Bounds on the magnetization of the extended Hubbard model of poly(p-phenylene vinylene)

An infinite chain of C8H6 units is modelled by one π orbital on each of the sites A, B, C, D, E, F, G, L (carbon). Each cell's bonds, with the far end's cell offset in brackets, are of four types:
  α: G–L, with t = 2.6
  β: A–B, A–F, C–D, D–E, with t = 2.4
  γ: B–C, E–F, with t = 2.4
  δ: D–G, L–A(1), with t = 2.2
Coordination numbers are 3 for A and D, and 2 for B, C, E, F, G and L.

  H = Σ_bonds [−t T_ij + V q_i q_j] + Σ_sites (U/2) q_i²,

with T_ij = Σ_σ (c†_iσ c_jσ + h.c.) and q_i = n_i − 1. Here V = 5 and U = 11. Energies are in eV. There is n = 1 electron per site. Let m be twice the total Sᶻ per site, and e(m) the lowest energy per site at that m. How large can m be in a ground state, with and without a field term −b m?

Bounds are rounded outwards (lower ones down, upper ones up), and the lines' intercepts down; a tiny safety margin can shift even round values. Percentages come from the printed numbers, and the percentage of saturation is rounded up.

Lower bounds come from Anderson's argument. In a symmetry-averaged state equivalent terms have equal means, so one cell of H − 2bSᶻ has the same mean as any cluster operator h with the same total coefficient for each type of term. That mean is at least the lowest level of h over all particle numbers, or the sum of these if several clusters share h. The equivalent sites are A ~ D, B ~ C ~ E ~ F and G ~ L. The coefficients are optimized on the sites C0 D0 G0 L0 (I) and A0 B0 C0 D0 (II), and then on B0 C0 D0 E0 F0 G0 L0, there with T_ij and S_i·S_j allowed on further pairs (S_i the spin at i), in 3 s a point. Sites are named by position, so B1 is site B of cell 1. Upper bounds are from matrix-product states of bond dimension up to 56. The gap between the two is given relative to the energy 2.026 that the lowest trial state gains over uncorrelated sites, filled at random so as to minimize just the on-site terms. These have energy 0.

At m = 1/4, with sites numbered from 1 as listed, the coefficients on four sites, at b = 2.33, round to
  h on I = −2.6 T_34 − 2.62 T_12 − 4.4 T_23 + 9.34 q_2² + 2.86 q_1² + 11.93 q_3² − 0.93 q_4² + 5 q_3 q_4 + 9 q_1 q_2 + 10 q_2 q_3 − 2.57 Sᶻ_2 − 1.7 Sᶻ_1 − 6.01 Sᶻ_3 − 3.31 Sᶻ_4.
  h on II = −6.98(T_12 + T_34)/2 − 4.8 T_23 + 1.66(q_1² + q_4²)/2 + 19.14(q_2² + q_3²)/2 + 11(q_1 q_2 + q_3 q_4)/2 + 10 q_2 q_3 − 6.75(Sᶻ_1 + Sᶻ_4)/2 − 16.94(Sᶻ_2 + Sᶻ_3)/2.
With 0, 1, 2, … electrons the lowest levels are about 47.20, 12.74, −4.66, −10.267, −10.269, −10.267, −4.66, 12.74, 47.20 on I; 41.80, 7.24, −8.93, −13.08, −13.762, −13.08, −8.93, 7.24, 41.80 on II. The proved minima give e ≥ [−10.2689 − 13.7623 + 2.33 × 2]/8 ≥ −2.422. A separate certificate, not shown, has less rounded coefficients, and its own minima over all particle numbers give −2.421.

At m = 7/8, the coefficients on four sites, at b = 3.48, round to
  h on I = −2.6 T_34 − 4.43 T_12 − 4.4 T_23 + 10.2 q_2² + 0.31 q_1² + 12.13 q_3² − 1.13 q_4² + 5 q_3 q_4 + 4.07 q_1 q_2 + 10 q_2 q_3 − 8.15 Sᶻ_2 − 8.07 Sᶻ_1 − 10.79 Sᶻ_3 − 3.13 Sᶻ_4.
  h on II = −5.17(T_12 + T_34)/2 − 4.8 T_23 + 0.8(q_1² + q_4²)/2 + 21.69(q_2² + q_3²)/2 + 15.93(q_1 q_2 + q_3 q_4)/2 + 10 q_2 q_3 − 5.77(Sᶻ_1 + Sᶻ_4)/2 − 19.77(Sᶻ_2 + Sᶻ_3)/2.
The levels are about 40.58, 4.90, −12.49, −15.070, −15.070, −15.070, −12.49, 4.90, 40.58 on I; 48.42, 9.64, −10.07, −12.25, −12.773, −12.25, −10.07, 9.64, 48.42 on II. The proved minima give e ≥ [−15.0701 − 12.7735 + 3.48 × 7]/8 ≥ −0.436.

The table's other lower bounds, including all those on 7 sites, come from separate certificates that are not shown. Unless stated otherwise, what follows uses the better lower bound in each row. Full polarization is m = 1. Each certificate holds at every m, as a line of slope b below e(m).
m | lower bound, 4 sites | lower bound, 7 sites | upper bound | gap | the better bound's line
0 | −2.866 | −2.141 | −2.026 | 5.7% | −2.141
1/4 | −2.421 | −1.905 | −1.696 | 10% | −2.383 + 1.911m
1/2 | −1.708 | −1.391 | −1.295 | 4.7% | −2.553 + 2.323m
5/8 | −1.306 | −1.080 | −1.004 | 3.8% | −2.715 + 2.616m
3/4 | −0.871 | −0.729 | −0.694 | 1.7% | −2.915 + 2.914m
7/8 | −0.436 | −0.365 | −0.349 | 0.79% | −2.915 + 2.914m
The fully polarized state is a single product state, with e(1) = 0 exactly.

Without a field, no line may lie above a trial energy at the ground state's m. Here the state with m = 0 reaches −2.026, so m ≤ (−2.026 + 2.383)/1.911 ≤ 0.19. That is 19% of saturation at most. By convexity and spin reversal e(0) is the minimum, so full polarization costs at least 0.000 + 2.026 = 2.026 and at most 0.000 + 2.141 = 2.141 eV per site. To beat the state with m = 7/8, saturation needs b ≥ (0.000 + 0.349)/0.125 ≥ 2.792.

In a field, m minimizes e − bm. A line a + sm and a trial value Φ of e − bm then require a + (s − b)m ≤ Φ.
  At b = 0.6 the state with m = 0 reaches −2.026, so m ≤ (−2.026 + 2.383)/(1.911 − 0.6) ≤ 0.28.
  At b = 1.2 the state with m = 0 reaches −2.026, so m ≤ (−2.026 + 2.553)/(2.323 − 1.2) ≤ 0.47.
  At b = 1.7 the state with m = 1/2 reaches −2.145, so m ≤ (−2.145 + 2.715)/(2.616 − 1.7) ≤ 0.63.
  At b = 2.3 the state with m = 1/2 reaches −2.445, so m ≥ (−2.445 + 2.383)/(1.911 − 2.3) ≥ 0.15 and m ≤ (−2.445 + 2.915)/(2.914 − 2.3) ≤ 0.77.

Convexity also brackets the field that holds a given m between chords:
  m = 1/4: b ≥ (−1.905 + 2.026)/0.25 ≥ 0.48 and b ≤ (−1.004 + 1.905)/0.375 ≤ 2.41
  m = 1/2: b ≥ (−1.391 + 2.026)/0.5 ≥ 1.27 and b ≤ (−0.349 + 1.391)/0.375 ≤ 2.78
  m = 5/8: b ≥ (−1.080 + 1.295)/0.125 ≥ 1.72 and b ≤ (0.000 + 1.080)/0.375 ≤ 2.88
  m = 3/4: b ≥ (−0.729 + 1.295)/0.25 ≥ 2.26 and b ≤ (0.000 + 0.729)/0.25 ≤ 2.92
  m = 7/8: b ≥ (−0.365 + 0.694)/0.125 ≥ 2.63 and b ≤ (0.000 + 0.365)/0.125 ≤ 2.92